Staging in an intercalation compound, with V₂, V₃, V₄, V₅, V₆ and μ

Each gallery of an infinite layered host is empty or full, n = 0 or 1, and full galleries must be at least 2 apart. The energy is the sum over i of w = V₂nᵢ₋₂nᵢ + V₃nᵢ₋₃nᵢ + V₄nᵢ₋₄nᵢ + V₅nᵢ₋₅nᵢ + V₆nᵢ₋₆nᵢ − μnᵢ. Bound the least energy per gallery, E₀, over all sequences, for (V₂, V₃, V₄, V₅, V₆, μ) = (1, −2, 3, 1, 2, 1), (−1, 1, 1, 1, 2, 3) and (8, 7, 3, 7, −3, 4).

A sequence is a walk v → v′ on 21 states, the last six symbols, and w(x) is the cost of appending x, with × if that is forbidden. For any function u, u(v′) − u(v) telescopes, so E₀ ≥ min [w + u(v′) − u(v)] over all steps. Any cycle's mean cost is an upper bound, and the best u reaches the minimum mean cycle.

For (1, −2, 3, 1, 2, 1), no step is cheaper than appending 1 to 000100, so E₀ ≥ −2 − 1 = −3. Howard's policy iteration chooses one step p from each state, at first the cheapest. It keeps the best cycle, reroutes the states that miss it, and solves u(v) = w − (cycle mean) + u(v′) along p. The next round takes the steps of least w + u(v′). The table gives each round's p, after rerouting, and its u.

v | w(0) | w(1) | p₁ | u₁ | p₂ | u₂
000000 | 0 | −1 | 1 | −8/3 | 1 | 0
000001 | 0 | × | 0 | −2 | 0 | 3/5
000010 | 0 | 0 | 0 | −7/3 | 0 | 1/5
000100 | 0 | −3 | 1 | −8/3 | 1 | −1/5
000101 | 0 | × | 0 | −1 | 0 | 8/5
001000 | 0 | 2 | 0 | −5/3 | 0 | 6/5
001001 | 0 | × | 0 | 0 | 0 | 12/5
001010 | 0 | 3 | 0 | −4/3 | 0 | 6/5
010000 | 0 | 0 | 0 | −2 | 0 | 4/5
010001 | 0 | × | 0 | −2 | 0 | 3/5
010010 | 0 | 1 | 0 | −1/3 | 0 | 2
010100 | 0 | −2 | 1 | −5/3 | 1 | 4/5
010101 | 0 | × | 0 | −1 | 0 | 8/5
100000 | 0 | 1 | 0 | −7/3 | 0 | 2/5
100001 | 0 | × | 0 | −2 | 0 | 3/5
100010 | 0 | 2 | 0 | −7/3 | 0 | 1/5
100100 | 0 | −1 | 1 | −2/3 | 0 | 8/5
100101 | 0 | × | 0 | −1 | 0 | 8/5
101000 | 0 | 4 | 0 | −5/3 | 0 | 6/5
101001 | 0 | × | 0 | 0 | 0 | 12/5
101010 | 0 | 5 | 0 | −4/3 | 0 | 6/5

Gaps are relative to the full range of the energy per gallery, from the minimum to the maximum mean cycle, 29/10.
Round 1: repeating (001) gives E₀ ≤ −1/3. The worst step, 100100 → 001000, gives E₀ ≥ −5/3 + 2/3 = −1, a gap of 23%.
Round 2: repeating (1001000000) gives E₀ ≤ −2/5. Take u = u₂. Then no excess Δ = w + u(v′) − u(v) + 2/5 is negative:

v | u | Δ(0) | Δ(1)
000000 | 0 | 2/5 | 0
000001 | 3/5 | 0 | ×
000010 | 1/5 | 0 | 9/5
000100 | −1/5 | 9/5 | 0
000101 | 8/5 | 0 | ×
001000 | 6/5 | 0 | 9/5
001001 | 12/5 | 0 | ×
001010 | 6/5 | 0 | 19/5
010000 | 4/5 | 0 | 1/5
010001 | 3/5 | 0 | ×
010010 | 2 | 0 | 1
010100 | 4/5 | 4/5 | 0
010101 | 8/5 | 0 | ×
100000 | 2/5 | 0 | 8/5
100001 | 3/5 | 0 | ×
100010 | 1/5 | 0 | 19/5
100100 | 8/5 | 0 | 1/5
100101 | 8/5 | 0 | ×
101000 | 6/5 | 0 | 19/5
101001 | 12/5 | 0 | ×
101010 | 6/5 | 0 | 29/5

Δ vanishes along 001001 → 010010 → 100100 → 001000 → 010000 → 100000 → 000000 → 000001 → 000010 → 000100 → 001001, which repeats (0000001001), with spacings 7 and 3, so E₀ = (V₃ − 2μ)/10 = −2/5. No other cycle ties. A cheapest fault, …(0000001001) 001 (0000001001)…, pays 1/5 on 100100 → 001001. Now vary μ alone. As E₀ is concave, certificates at the crossings and limits (not shown) prove the whole table.

a ground state | E₀ | range
(0) | 0 | μ ≤ −1
(0000001001) | (−1 − μ)/5 | −1 ≤ μ ≤ 3/2
(001) | −μ/3 | 3/2 ≤ μ ≤ 3
(00101) | (1 − 2μ)/5 | 3 ≤ μ ≤ 18
(0010101) | (5 − 3μ)/7 | 18 ≤ μ ≤ 32
(01) | (6 − μ)/2 | μ ≥ 32

For (−1, 1, 1, 1, 2, 3), no step is cheaper than appending 1 to 000010, so E₀ ≥ −1 − 3 = −4.

v | w(0) | w(1) | p₁ | u₁ | p₂ | u₂ | p₃ | u₃
000000 | 0 | −3 | 1 | −15/2 | 1 | −9/7 | 1 | −1
000001 | 0 | × | 0 | −5 | 0 | 6/7 | 0 | 1
000010 | 0 | −4 | 1 | −11/2 | 1 | 0 | 1 | 0
000100 | 0 | −2 | 1 | −11/2 | 1 | 5/7 | 1 | 1
000101 | 0 | × | 0 | −2 | 0 | 22/7 | 0 | 3
001000 | 0 | −2 | 1 | −9/2 | 0 | 4/7 | 0 | 1
001001 | 0 | × | 0 | −4 | 0 | 13/7 | 0 | 2
001010 | 0 | −3 | 1 | −5/2 | 0 | 16/7 | 1 | 2
010000 | 0 | −2 | 1 | −13/2 | 1 | −2/7 | 1 | 0
010001 | 0 | × | 0 | −3 | 0 | 17/7 | 0 | 3
010010 | 0 | −3 | 1 | −9/2 | 1 | 1 | 1 | 1
010100 | 0 | −1 | 1 | −9/2 | 0 | 10/7 | 0 | 2
010101 | 0 | × | 0 | 0 | 0 | 22/7 | 0 | 4
100000 | 0 | −1 | 1 | −11/2 | 0 | −3/7 | 0 | 0
100001 | 0 | × | 0 | −5 | 0 | 6/7 | 0 | 1
100010 | 0 | −2 | 1 | −7/2 | 0 | 11/7 | 0 | 2
100100 | 0 | 0 | 0 | −4 | 0 | 10/7 | 0 | 2
100101 | 0 | × | 0 | −2 | 0 | 22/7 | 0 | 3
101000 | 0 | 0 | 0 | −6 | 0 | 4/7 | 0 | 1
101001 | 0 | × | 0 | −4 | 0 | 13/7 | 0 | 2
101010 | 0 | −1 | 1 | −1/2 | 0 | 16/7 | 0 | 3

Gaps are relative to the full range, 1.
Round 1: repeating (01) gives E₀ ≤ −1/2. The worst step, 101010 → 010100, gives E₀ ≥ −9/2 + 1/2 = −4, a gap of 350%.
Round 2: repeating (1000010) gives E₀ ≤ −6/7. The worst step, 001010 → 010101, gives E₀ ≥ −3 + 22/7 − 16/7 = −15/7, a gap of 129%.
Round 3: repeating (101000010) gives E₀ ≤ −1. Take u = u₃. Then no excess Δ = w + u(v′) − u(v) + 1 is negative:

v | u | Δ(0) | Δ(1)
000000 | −1 | 1 | 0
000001 | 1 | 0 | ×
000010 | 0 | 2 | 0
000100 | 1 | 1 | 0
000101 | 3 | 0 | ×
001000 | 1 | 0 | 1
001001 | 2 | 0 | ×
001010 | 2 | 1 | 0
010000 | 0 | 1 | 0
010001 | 3 | 0 | ×
010010 | 1 | 2 | 0
010100 | 2 | 0 | 0
010101 | 4 | 0 | ×
100000 | 0 | 0 | 1
100001 | 1 | 0 | ×
100010 | 2 | 0 | 0
100100 | 2 | 0 | 1
100101 | 3 | 0 | ×
101000 | 1 | 0 | 3
101001 | 2 | 0 | ×
101010 | 3 | 0 | 1

Δ vanishes along 010101 → 101010 → 010100 → 101001 → 010010 → 100101 → 001010 → 010101, which repeats (0010101), with spacings 3, 2 and 2, so E₀ = (2V₂ + V₃ + V₄ + 2V₅ − 3μ)/7 = −1. Other cycles, such as (000010101), have no excess either. In all, 13 steps on 12 states lie on such cycles. The largest eigenvalue of their adjacency matrix is the root 1.0910 of x⁹ − x² − 1, whose logarithm, 0.087, is the residual entropy per gallery. Now vary μ alone.

a ground state | E₀ | range
(0) | 0 | μ ≤ −1/2
(000000101) | (−1 − 2μ)/9 | −1/2 ≤ μ ≤ 2/5
(00000010101) | (−1 − 3μ)/11 | 2/5 ≤ μ ≤ 3/2
(000010101) | −μ/3 | 3/2 ≤ μ ≤ 3
(0010101) | (2 − 3μ)/7 | 3 ≤ μ ≤ 10
(01) | (2 − μ)/2 | μ ≥ 10

For (8, 7, 3, 7, −3, 4), no step is cheaper than appending 1 to 100000, so E₀ ≥ −3 − 4 = −7.

v | w(0) | w(1) | p₁ | u₁ | p₂ | u₂ | p₃ | u₃
000000 | 0 | −4 | 1 | −13/4 | 1 | −17/6 | 1 | −17/6
000001 | 0 | × | 0 | 1/2 | 0 | 0 | 0 | 0
000010 | 0 | 4 | 0 | 1/4 | 0 | −7/6 | 0 | −7/6
000100 | 0 | 3 | 0 | 0 | 0 | −7/3 | 0 | −7/3
000101 | 0 | × | 0 | −5/2 | 0 | 0 | 0 | 0
001000 | 0 | −1 | 1 | −1/4 | 0 | −7/2 | 0 | −7/2
001001 | 0 | × | 0 | 1/2 | 0 | 0 | 0 | 0
001010 | 0 | 7 | 0 | −11/4 | 0 | −7/6 | 0 | −7/6
010000 | 0 | 3 | 0 | −6 | 0 | −14/3 | 0 | −14/3
010001 | 0 | × | 0 | 1/2 | 0 | 10/3 | 0 | 0
010010 | 0 | 11 | 0 | 1/4 | 0 | −7/6 | 0 | −7/6
010100 | 0 | 10 | 0 | −3 | 0 | −7/3 | 0 | −7/3
010101 | 0 | × | 0 | −5/2 | 0 | 0 | 0 | 0
100000 | 0 | −7 | 1 | −25/4 | 1 | −35/6 | 1 | −35/6
100001 | 0 | × | 0 | 1/2 | 0 | 0 | 0 | 0
100010 | 0 | 1 | 0 | 1/4 | 1 | 13/6 | 0 | −7/6
100100 | 0 | 0 | 0 | 0 | 0 | −7/3 | 0 | −7/3
100101 | 0 | × | 0 | −5/2 | 0 | 0 | 0 | 0
101000 | 0 | −4 | 1 | −13/4 | 0 | −7/2 | 0 | −7/2
101001 | 0 | × | 0 | 1/2 | 0 | 0 | 0 | 0
101010 | 0 | 4 | 0 | −11/4 | 0 | −7/6 | 0 | −7/6

Gaps are relative to the full range, 161/30.
Round 1: repeating (0100) gives E₀ ≤ −1/4. The worst step, 001000 → 010000, gives E₀ ≥ −6 + 1/4 = −23/4, a gap of 102%.
Round 2: repeating (000001) gives E₀ ≤ −7/6. The worst step, 100010 → 000100, gives E₀ ≥ −7/3 − 13/6 = −9/2, a gap of 62%.
Round 3: repeating (000001) gives E₀ ≤ −7/6. Take u = u₃. Then no excess Δ = w + u(v′) − u(v) + 7/6 is negative:

v | u | Δ(0) | Δ(1)
000000 | −17/6 | 7/6 | 0
000001 | 0 | 0 | ×
000010 | −7/6 | 0 | 19/3
000100 | −7/3 | 0 | 13/2
000101 | 0 | 0 | ×
001000 | −7/2 | 0 | 11/3
001001 | 0 | 0 | ×
001010 | −7/6 | 0 | 28/3
010000 | −14/3 | 0 | 53/6
010001 | 0 | 0 | ×
010010 | −7/6 | 0 | 40/3
010100 | −7/3 | 0 | 27/2
010101 | 0 | 0 | ×
100000 | −35/6 | 25/6 | 0
100001 | 0 | 0 | ×
100010 | −7/6 | 0 | 10/3
100100 | −7/3 | 0 | 7/2
100101 | 0 | 0 | ×
101000 | −7/2 | 0 | 2/3
101001 | 0 | 0 | ×
101010 | −7/6 | 0 | 19/3

Δ vanishes along 000001 → 000010 → 000100 → 001000 → 010000 → 100000 → 000001, which repeats (000001), which is stage 6, so E₀ = (V₆ − μ)/6 = −7/6. No other cycle ties. A cheapest fault, …(000001) 0001000001 (000001)…, pays 11/3 on 001000 → 010001. Now vary μ alone.

a ground state | E₀ | range
(0) | 0 | μ ≤ −3
(000001) | (−3 − μ)/6 | −3 ≤ μ ≤ 8
(000101) | (5 − 2μ)/6 | 8 ≤ μ ≤ 19
(01) | (8 − μ)/2 | μ ≥ 19